A particle in a polyomino of 16 squares with four partitions

· A · · · ·
· B C D · ·
E F G H I J
K L M N O P

A to P are unit squares. Walls of zero thickness stand between B and F, between C and D, between E and F and between G and H. Bound the lowest eigenvalue λ of the continuum −∇² in the lettered region, with ψ = 0 on its walls. How is the kinetic energy shared between the directions?

Bounds, including the ranges in percent, are rounded outwards (lower ones down, upper ones up). Gaps and those ranges come from the printed bounds.

Enlarging the region lowers λ, so the enclosing 6×4 box gives λ ≥ π²(1/36 + 1/16) ≥ 0.8910. Rounding it into a disc of the same area 16 also lowers it (Faber–Krahn), so λ ≥ 2.4048²π/16 ≥ 1.135. Along a wall-to-wall chord of length ℓ, the kinetic energy is at least π²/ℓ² per unit probability. Summed over the axis-parallel chords through a point, 1/ℓ² is 1/36 + 1/9 = 5/36 in M and N; 1/9 + 1/9 = 2/9 in H; 1/36 + 1/4 = 5/18 in K, L, O and P; 1/9 + 1/4 = 13/36 in C, G, I and J; 1/4 + 1/4 = 1/2 in B and F; 1/9 + 1 = 10/9 in D; and no less in A and E. So λ ≥ 5π²/36 ≥ 1.370.

The inscribed 3×2 rectangle HIJNOP gives λ ≤ 13π²/36 ≤ 3.565. A better trial state mixes the normalized ground states of three rectangles, each extended by zero: u₁ on HIJNOP (3×2, level 3.565), u₂ on KLMNOP (6×1, level 10.15) and u₃ on DHN (1×3, level 10.97). Where they overlap, (∫uᵢuⱼ, ∫∇uᵢ·∇uⱼ) is (0.360, 0.988) for u₁u₂; (0.290, 0.637) for u₁u₃; (0.178, 0.245) for u₂u₃. These are rounded to the safe side, and ψ = 50u₁ + 2u₂ + 3u₃ has ∫ψ² ≥ 2674.136 and ∫|∇ψ|² ≤ 9443.47, so λ ≤ 3.532.

Hersch's method gives each shared edge its own number p, and adds p∫ψ² over that edge to the energy on one side and −p∫ψ² on the other, which changes nothing in total. Each square then separates into intervals with these Robin coefficients at their ends (∞ at walls), and λ is at least the lowest square's level. The table gives each interval's two coefficients and its ground state, with rounded constants and coordinates measured within the square, and adds up the exact levels, each rounded down.

square | x ends: ground state | y ends: ground state | level ≥
A | (∞, ∞): sin(πx) | (−2.6, ∞): sinh(2.57(1−y)) | 9.86 − 6.61 = 3.25
B | (∞, −1.72): sinh(1.58x) | (∞, 2.6): sin(2.40y) | −2.50 + 5.74 = 3.24
C | (1.72, ∞): sin(2.23(1−x)) | (−1.52, ∞): sinh(1.32(1−y)) | 4.96 − 1.74 = 3.22
D | (∞, ∞): sin(πx) | (−2.6, ∞): sinh(2.57(1−y)) | 9.86 − 6.61 = 3.25
E | (∞, ∞): sin(πx) | (−2.6, ∞): sinh(2.57(1−y)) | 9.86 − 6.61 = 3.25
F | (∞, −0.7): sin(0.921x) | (−0.04, ∞): sin(1.54(1−y)) | 0.84 + 2.38 = 3.22
G | (0.7, ∞): sin(1.92(1−x)) | (−0.83, 1.52): sinh(0.684(1−y) + 0.48) | 3.68 − 0.47 = 3.21
H | (∞, 0.01): sin(1.58x) | (−0.35, 2.6): sin(0.865(1−y) + 0.32) | 2.48 + 0.74 = 3.22
I | (−0.01, 0.72): cos(0.751x + 0.013) | (0.1, ∞): sin(1.63(1−y)) | 0.56 + 2.66 = 3.22
J | (−0.72, ∞): sin(0.891(1−x)) | (−0.02, ∞): sin(1.56(1−y)) | 0.79 + 2.42 = 3.21
K | (∞, −1.72): sinh(1.58x) | (∞, 2.6): sin(2.40y) | −2.50 + 5.74 = 3.24
L | (1.72, −0.26): sin(0.819x + 0.44) | (∞, 0.04): sin(1.60y) | 0.67 + 2.54 = 3.21
M | (0.26, −0.66): cosh(0.810x + 0.33) | (∞, 0.83): sin(1.97y) | −0.66 + 3.87 = 3.21
N | (0.66, −0.33): sin(0.318x + 0.45) | (∞, 0.35): sin(1.77y) | 0.10 + 3.12 = 3.22
O | (0.33, 0.75): cos(0.979x − 0.33) | (∞, −0.1): sin(1.50y) | 0.95 + 2.26 = 3.21
P | (−0.75, ∞): sin(0.845(1−x)) | (∞, 0.02): sin(1.58y) | 0.71 + 2.50 = 3.21

Hence λ ≥ 3.21, set by G, J, L, M, O and P. Subdividing tightens this. Each row below uses the optimal p on its grid for the lower bound, and Rayleigh–Ritz with piecewise biquadratic functions for the upper one. Graded parts grow as 1:3:5:… from both ends.

parts per side | numbers p | functions | lower | upper | gap/upper | time
1 | 18 | 37 | 3.22 | 3.45 | 6.7% | 9 ms
2 equal | 100 | 201 | 3.29 | 3.41 | 3.5% | 20 ms
4 equal | 456 | 913 | 3.340 | 3.396 | 1.6% | 60 ms
8 equal | 1936 | 3873 | 3.364 | 3.392 | 0.83% | 0.2 s
8 graded | 1936 | 3873 | 3.376 | 3.388 | 0.35% | 0.4 s
16 graded | 7968 | 15937 | 3.3834 | 3.3870 | 0.11% | 1.1 s

The certificate's 3.21 closes 91% of the gap between the chords' 1.370 and the upper bound 3.3870.

Let T be the ground state's kinetic energy along the x axis. Multiplying that term by t is the same as dividing lengths along the axis by √t, and the new level is at most 3.3870 + (t − 1)T.

t | lower | upper | hence
0.25 | 2.3857 | 2.3957 | T ≤ 1.34
0.64 | 2.9960 | 3.0013 | T ≤ 1.09
0.81 | 3.1835 | 3.1889 | T ≤ 1.08
1.21 | 3.5912 | 3.5977 | T ≥ 0.972
1.44 | 3.8134 | 3.8207 | T ≥ 0.969
4 | 5.947 | 5.970 | T ≥ 0.853

With 3.3834 ≤ λ ≤ 3.3870, T is 28% to 32% of λ along x (the best trial state has 30.1%).